Choosing operators to bound an ionization energy: the π electrons of nitrous acid with its N–O3 bond stretched to 1.65 Å

Nitrous acid (HNO₂, SMILES ON=O, with its heavy atoms numbered from the left), with its N–O3 bond stretched from 1.19 to 1.65 Å. Bond lengths in Å: O1–N 1.33. We keep 4 electrons in 3 localized RHF/cc-pVDZ orbitals, and freeze the other 20. Filled in the mean field: 1 = π(O1–N), 2 = p(O3). Empty: 3 = π*(O1–N).

Let a_p and b_p remove an up and a down electron from orbital p, and E_pq = a_p†a_q + b_p†b_q. Then H = Σ h_pq E_pq + ½ Σ (pq|rs) (E_pq E_rs − δ_qr E_ps) is defined by these rounded integrals, with h_pq = h_qp and (pq|rs) = (qp|rs) = (rs|pq). Any others are set to zero. That can drop small repulsion integrals. With that and the rounding, this H is only a model of the active space. Energies are in millihartree.
h11 = −1792, h22 = −1621, h33 = −1380, h12 = −16, h13 = −45, h23 = −25
(11|11) = 678, (11|22) = 233, (11|33) = 441, (22|22) = 688, (22|33) = 355, (33|33) = 617
(12|12) = 6, (13|13) = 98, (23|23) = 69
(11|12) = −12, (11|13) = 117, (11|23) = −57, (22|12) = −13, (22|13) = −43, (22|23) = 119, (33|12) = 25, (33|13) = −75, (33|23) = −78
(12|13) = −20, (12|23) = −14, (13|23) = 13

Let E₁ be the lowest energy of this finite-basis H for 4 electrons with total spin 0 (sector 1), and E₂ that for 3 electrons with total spin 1/2 (sector 2), in the same orbitals. To bound E₂ − E₁ we need both energies from both sides. ⟨H⟩ is linear in the moments γ_pq = ⟨E_pq⟩ and Γ(pq|rs) = ⟨E_pq E_rs⟩ − δ_qr γ_ps, the spin-free one- and two-electron reduced density matrices (RDMs). As H is real, we can take the state to be real, with γ_pq = γ_qp and Γ(pq|rs) = Γ(rs|pq) = Γ(qp|sr). Minimizing ⟨H⟩ over all values of the moments that meet a chosen set of necessary conditions is a semidefinite program, and gives a lower bound (the variational 2-RDM method, or bootstrap).

Our operators are the excitations E_pq, the triplet excitations M_pq = √6 b_p†a_q, the singlet pairs S_pq = b_q a_p + b_p a_q, the triplet pairs T_pq = √6 a_q a_p, the hole pairs S† and T†, and c_p = √2 a_p and c†. The square roots only clear fractions. Averaging a state over all directions of its spin leaves γ and Γ unchanged, so we always do so, for trial states too. Then γ and Γ determine the averages of our operators' products. Normal ordering gives
⟨E_pq†E_rs⟩ = δ_pr γ_qs + Γ(qp|rs)
⟨S_pq†S_rs⟩ = Γ(pr|qs) + Γ(ps|qr)

The N-representability conditions that we impose are:
- Sum rules, two for the number of electrons and one for the total spin: in sector 1, Σ γ_pp = 4, Σ_r Γ(pq|rr) = 3γ_pq and Σ_r Γ(pr|rq) = 0, and in sector 2, Σ γ_pp = 3, Σ_r Γ(pq|rr) = 2γ_pq and Σ Γ(pq|qp) = 0.
- Box bounds: 0 ≤ γ_pp ≤ 2, 0 ≤ Γ(pp|qq) ≤ 4, and any other γ is within ±1 and Γ within ±2.
- ⟨A†A⟩ ≥ 0 for each single operator A above.
- The square O†O has ⟨O†O⟩ ≥ 0 for every real combination O of the operators in a chosen basis, so that their moment matrix ⟨A†B⟩ is positive semidefinite. It has a block for each type of operator, and the constant 1 counts as type E. Complete blocks give the P (S, T), Q (S†, T†) and G (E, M) conditions. With only two holes, as in sector 1, Q alone would already be exact.

This H is small enough to diagonalize, so we do that first. To make a trial state for each sector, we take the main kets of its exact lowest state, and optimize and round their amplitudes. Each trial state, which we don't normalize, gives an upper bound. In its kets, pq creates the singlet pair a_p†b_q† + a_q†b_p†, pp creates a_p†b_p†, and a lone p creates a_p†.
ψ₁ = 500|11 22⟩ − 48|22 33⟩ − 39|11 33⟩ − 20|11 23⟩ − 17|13 22⟩ + 11|12 33⟩
Its energy is U₁ ≈ −4555.326, and its correlation energy, counted from its first ket, is 15.3. The orbitals hold 1.98, 1.98 and 0.04 electrons.

ψ₂ = 100|11 2⟩ − 25|22 1⟩ + 21|11 3⟩ − 16|13 2⟩ − 16|33 2⟩ − 7|22 3⟩ + 5|33 1⟩
Its energy is U₂ ≈ −4130.718. The orbitals hold 1.85, 1.02 and 0.13 electrons. We also solve each sector with complete blocks beforehand, and use those bounds and the exact energies to decide when to stop.

Each sector's gap is its U minus its lower bound, a gain is a rise of that bound, and the window on E₂ − E₁ is the sum of the two gaps. We use one basis for both sectors. We start with the operators that come nearest to annihilating ψ₁:
Block E: E12, E13, E21, E23, E33
Block M: all but M31 and M32
Block S: S13, S23, S33
Block S†: all but S33†
Block T: T13, T23
Block c: c3
Block c†: c1†, c2†
The bounds are then −4926 and −4513.

At each step we look for single operators or groups of up to three that would rule out either sector's minimizer, and shortlist them by cheap estimates that use the trial states. We try each candidate by solving both sectors again, and keep the one that narrows the window most per operator. Those that we show or work through are picked afterwards: the winner, the best for each sector alone, and a sample that favours the better ones. We give each with the lowest eigenvalue that its block would have at each sector's minimizer. It can gain only where that is negative. Choices are made before rounding, and ties or very near ties are broken arbitrarily. Gains, losses and computed bounds follow from the rounded gaps, so a very small gain or loss shows as zero. Moments, matrix entries, weights and other diagnostics are each rounded from unrounded values, so they can disagree in the last digits, or show as zero when small. Numbers are computed in floating point unless they are called proved. Proved bounds are rounded outwards, and their differences come from the printed numbers. By the minimizer we mean the optimal moments, taken near their analytic centre if they aren't unique.

The dual solution is a certificate: it writes ⟨H⟩ as the bound plus nonnegative terms, such as weighted squares. A term's slack is its value in ψ, so the slacks add up to the gap and show where the bound, or ψ, falls short. In a tight certificate, an operator's square can therefore have a large weight only if the operator nearly annihilates ψ. A certificate's split into squares isn't unique, so squares that we quote in different places can come from different splits.

Step 1. The gaps are 371 and 382. We try 19 candidates, and show 7.
The minimizer in sector 2 has Γ(23|23) = −2 (−0.02 in ψ₂; coefficient 69 in ⟨H⟩, counting every term with this moment), γ22 = 0.96, γ33 = 0.23 and Γ(23|32) = −0.09. For O = E23 + 0.8 E32,
⟨O†O⟩ = [γ33 + Γ(23|32)] + 0.64[γ22 + Γ(23|32)] + 1.6Γ(23|23) = 0.14 + 0.56 − 3.20 = −2.50, against 0.67 in ψ₂.
add | eigenvalue in sector 1 | in sector 2 | gain in sector 1 | in sector 2
E22 | 0 | −0.21 | 0 | 8
E32 | −2.0 | −2.4 | 167 | 159
M31 | −6.0 | −6.4 | 237 | 233
M31, M32 | −9.4 | −10 | 365 | 359
S22 | −2.5 | −4.0 | 131 | 145
S33† | −5.2 | −5.6 | 371 | 367
T13†, T23† | 0 | −0.11 | 0 | 1
We keep S33†, which puts a singlet pair into π*(O1–N). To see why S11† and S33† go together, note that S11†|22 33⟩ = S33†|11 22⟩. These kets have amplitudes −48 and 500 in ψ₁, so they cancel in S11† + 0.096 S33†. Its square averages to 0 in ψ₁, against 0.036 for S11† alone. The new certificate in sector 1 has S33† in the square of S11† + 0.7 S22† + 0.27 S12† + 0.16 S33†, with weight 157, and its cross terms with S33† supply all of the coefficient 98 of Γ(13|13) in ⟨H⟩.

Step 2. The gaps are 0.002 and 14.77. We try 14 candidates, and show 7.
Sector 1. Terms with most slack, taking at most one from each block: the square of S12† + 0.35 S13† − 0.31 S22† − 0.27 S11† + … with weight 112 has 0.001; the square of M33 − 0.48 M21 − 0.46 M12 + 0.44 M13 + … with weight 30 has 0.001.
The minimizer in sector 2 has Γ(13|13) = −0.35 (−0.27 in ψ₂; coefficient 98 in ⟨H⟩), Γ(33|33) = 0.022 (0.047 in ψ₂) and Γ(11|11) = 1.68. For O = S33 + 0.2 S11,
⟨O†O⟩ = 2Γ(33|33) + 0.08Γ(11|11) + 0.8Γ(13|13) = 0.044 + 0.134 − 0.280 = −0.102, against 0.020 in ψ₂.
add | eigenvalue 1 | eigenvalue 2 | gain 1 | gain 2
1 | 0.0014 | −0.010 | 0.000 | 0.25
1, E22 | 0 | −0.10 | 0.000 | 6.01
E11, E22 | 0 | −0.16 | 0.000 | 6.01
E22 | 0.0014 | −0.025 | 0.000 | 0.26
M31 | 0 | −0.12 | 0.000 | 2.02
S11 | 0.0081 | −0.14 | 0.000 | 5.07
S22 | 0.0086 | −0.43 | 0.000 | 7.06
We keep S22, which takes a singlet pair from p(O3).

Step 3. The gaps are 0.002 and 7.71. We try 13 candidates, and show 6.
Sector 2. Terms with most slack: the square of S23 − 0.85 S33 + 0.19 S13 + … with weight 35 has 3.0; the square of S11† + 0.31 S22† + 0.2 S33† + 0.16 S13† + … with weight 130 has 2.3.
The minimizer in sector 2 has Γ(13|13) = −0.37 (−0.27 in ψ₂; coefficient 98 in ⟨H⟩), Γ(13|33) = 0.00 (0.03 in ψ₂; coefficient −150 in ⟨H⟩), Γ(11|13) = −0.32 (−0.28 in ψ₂; coefficient 234 in ⟨H⟩), Γ(11|11) = 1.69, Γ(11|33) = 0.10, Γ(13|31) = −0.03 and Γ(33|33) = 0.03. For O = S33 + 0.9 S13 + 0.4 S11,
⟨O†O⟩ = 2Γ(33|33) + 0.81[Γ(11|33) + Γ(13|31)] + 0.32Γ(11|11) + 3.6Γ(13|33) + 1.6Γ(13|13) + 1.44Γ(11|13) = 0.06 + 0.06 + 0.54 + 0.00 − 0.59 − 0.46 = −0.39, against 0.050 in ψ₂.
add | eigenvalue 1 | eigenvalue 2 | gain 1 | gain 2
E11, E22, E31 | 0 | −0.14 | 0.000 | 4.75
E31 | 0.0007 | −0.015 | 0.000 | 0.08
M31 | 0 | −0.16 | 0.000 | 4.78
M32 | 0 | −0.018 | 0.000 | 0.27
S11 | 0.0034 | −0.23 | 0.000 | 6.20
T12†, T23† | 0 | −0.048 | 0.000 | 0.31
We keep S11, which takes a singlet pair from π(O1–N). Note that S13|13 2⟩ = S11|11 2⟩. These kets have amplitudes −16 and 100 in ψ₂, so they cancel in S13 + 0.16 S11. Its square averages to 0.037 in ψ₂, against 0.13 for S13 alone. The new certificate in sector 2 has S11 in the square of S13 − 0.6 S23 + 0.6 S33 + 0.28 S11 + …, with weight 36, and its cross terms with S11 supply 40 of the coefficient 234 of Γ(11|13) in ⟨H⟩.

Step 4. The gaps are 0.002 and 1.512. We try 9 candidates, and show 8.
The minimizer in sector 2 has Γ(11|33) = 0.114 (0.121 in ψ₂) and Γ(11|13) = −0.2809 (−0.2775 in ψ₂; coefficient 234 in ⟨H⟩). For A = S13, B = S11 and C = S12,
⟨A†A⟩ = Γ(11|33) + Γ(13|31) = 0.1193
⟨A†B⟩ = 2Γ(11|13) = −0.562, ⟨B†B⟩ = 2Γ(11|11) = 3.50
⟨A†C⟩ = Γ(11|23) + Γ(12|31) = 0.092, ⟨B†C⟩ = 2Γ(11|12) = 0.479, ⟨C†C⟩ = Γ(11|22) + Γ(12|21) = 0.90
So O = A + 0.2B − 0.2C has ⟨O†O⟩ = −0.0046, against 0.00084 in ψ₂.
add | eigenvalue 1 | eigenvalue 2 | gain 1 | gain 2
1, E31 | 0 | −0.0040 | 0.000 | 0.018
1, E31, E32 | 0 | −0.0075 | 0.000 | 0.137
E11, E31 | 0 | −0.0060 | 0.000 | 0.062
E11, E31, E32 | 0 | −0.0079 | 0.000 | 0.164
E31 | 0.0007 | −0.00030 | 0.000 | 0.000
M31 | 0 | −0.018 | 0.000 | 0.501
S12 | 0.0007 | −0.0053 | 0.000 | 0.221
T12 | 0.023 | −0.0025 | 0.000 | 0.012
We keep M31, which moves an electron from π(O1–N) to π*(O1–N) and flips its spin. Note that M13|33 2⟩ = −M31|11 2⟩. These kets have amplitudes −16 and 100 in ψ₂, so they cancel in M13 − 0.16 M31. Its square averages to 0.026 in ψ₂, against 0.15 for M13 alone. The new certificate in sector 2 has M31 in the square of M13 + 0.26 M23 − 0.22 M33 − 0.18 M31 + …, with weight 49, and its cross terms with M31 supply 53 of the coefficient 98 of Γ(13|13) in ⟨H⟩.

Step 5. The gaps are 0.002 and 1.011. We try 10 candidates, and show 7.
Sector 2. Slack in each block or other part of the certificate, leaving out any that rounds to zero: E 0.04, M 0.47, S 0.38, S† 0.12.
Sector 2. Terms with most slack: the square of S13 + 0.99 S23 − 0.9 S33 − 0.2 S22 + … with weight 25 has 0.37; the square of M13 − 0.61 M11 + 0.46 M23 − 0.2 M33 + … with weight 27 has 0.34; the square of S11† + 0.42 S13† − 0.11 S12† + 0.09 S33† + … with weight 105 has 0.10.
The minimizer in sector 2 has Γ(22|23) = −0.049 (−0.043 in ψ₂; coefficient 238 in ⟨H⟩) and Γ(12|23) = 0.125 (0.098 in ψ₂; coefficient −28 in ⟨H⟩). For A = S23, B = S22 and C = S12,
⟨A†A⟩ = Γ(22|33) + Γ(23|32) = 0.047
⟨A†B⟩ = 2Γ(22|23) = −0.097, ⟨B†B⟩ = 2Γ(22|22) = 0.228
⟨A†C⟩ = Γ(12|23) + Γ(13|22) = −0.074, ⟨B†C⟩ = 2Γ(12|22) = 0.371, ⟨C†C⟩ = Γ(11|22) + Γ(12|21) = 0.91
So O = A + 0.8B − 0.2C has ⟨O†O⟩ = −0.015, against 0.0019 in ψ₂.
add | eigenvalue 1 | eigenvalue 2 | gain 1 | gain 2
1 | 0.0014 | −0.00064 | 0.000 | 0.001
E22 | 0.0014 | −0.0010 | 0.000 | 0.002
E22, E31, E32 | 0 | −0.019 | 0.000 | 0.487
E31 | 0.0007 | −0.012 | 0.000 | 0.176
M32 | 0 | −0.015 | 0.000 | 0.168
S12 | 0.0007 | −0.014 | 0.000 | 0.761
T12†, T13†, T23† | 0 | −0.013 | 0.000 | 0.247
We keep S12, which takes a singlet pair from π(O1–N) and p(O3). Note that S22|22 1⟩ = −2 S12|11 2⟩. These kets have amplitudes −25 and 100 in ψ₂, so they cancel in S22 − 0.5 S12. Its square averages to 0.054 in ψ₂, against 0.23 for S22 alone. The new certificate in sector 2 has S12 in the square of S13 + 0.8 S23 + 0.51 S22 − 0.35 S12 + …, with weight 55, and its cross terms with S12 supply −38 of the coefficient −114 of Γ(11|23) in ⟨H⟩.

With 5 operators added, the gaps are 0.002 and 0.250. We stop here, because little is left to gain in this way. Complete blocks would leave 0.002 and 0.236. This is what each of the earlier choices is now worth:
operators | loss in sector 1 if removed | in sector 2
S33† | 6.20 | 0.373
S22 | 0.000 | 8.00
S11 | 0.000 | 0.970
M31 | 0.000 | 1.041

The sum-of-squares certificate for the conditions that we chose, rounded to rational numbers and verified in exact arithmetic, proves E₁ ≥ −4555.329. These are some of its main squares:
weight | operator | slack
225 | S22† + 0.34 S23† + 0.09 S11† + 0.08 S33† + … | <0.0001
192 | S11† + 0.38 S13† + 0.14 S12† − 0.09 S23† + … | <0.0001
49 | M33 + 0.65 M22 + 0.32 M13 − 0.2 M12 + … | 0.0004
43 | M13 − 0.34 M23 − 0.09 M31 + 0.06 M22 + … | 0.0004
Note that S22†|11 33⟩ = S33†|11 22⟩. These kets have amplitudes −39 and 500 in ψ₁, so they cancel in S22† + 0.078 S33†. Its square averages to 0 in ψ₁, against 0.024 for S22† alone.

The sum-of-squares certificate for the conditions that we chose, rounded to rational numbers and verified in exact arithmetic, proves E₂ ≥ −4130.969. These are some of its main squares:
weight | operator | slack
128 | S13 − 0.28 S33 + 0.15 S23 − 0.15 S12 + … | 0.056
110 | S22† + 0.44 S23† − 0.08 S12† + 0.04 S13† + … | 0.001
78 | M13 − 0.21 M12 + 0.19 M23 − 0.19 M31 + … | 0.129
77 | S11† + 0.8 S13† − 0.22 S12† + 0.1 S23† + … | 0.020
Since S33 takes an electron from the nearly empty π*(O1–N), it nearly annihilates ψ₂, and its square averages to only 0.094 there.

With the trial states, we have proved −4555.329 ≤ E₁ ≤ −4555.326 and −4130.969 ≤ E₂ ≤ −4130.718, and so 424.357 ≤ E₂ − E₁ ≤ 424.611. In particular, sector 1 is the lower. This holds for this rounded H, and is not a bound for the real molecule. Our earlier diagonalization gave E₂ − E₁ ≈ 424.504.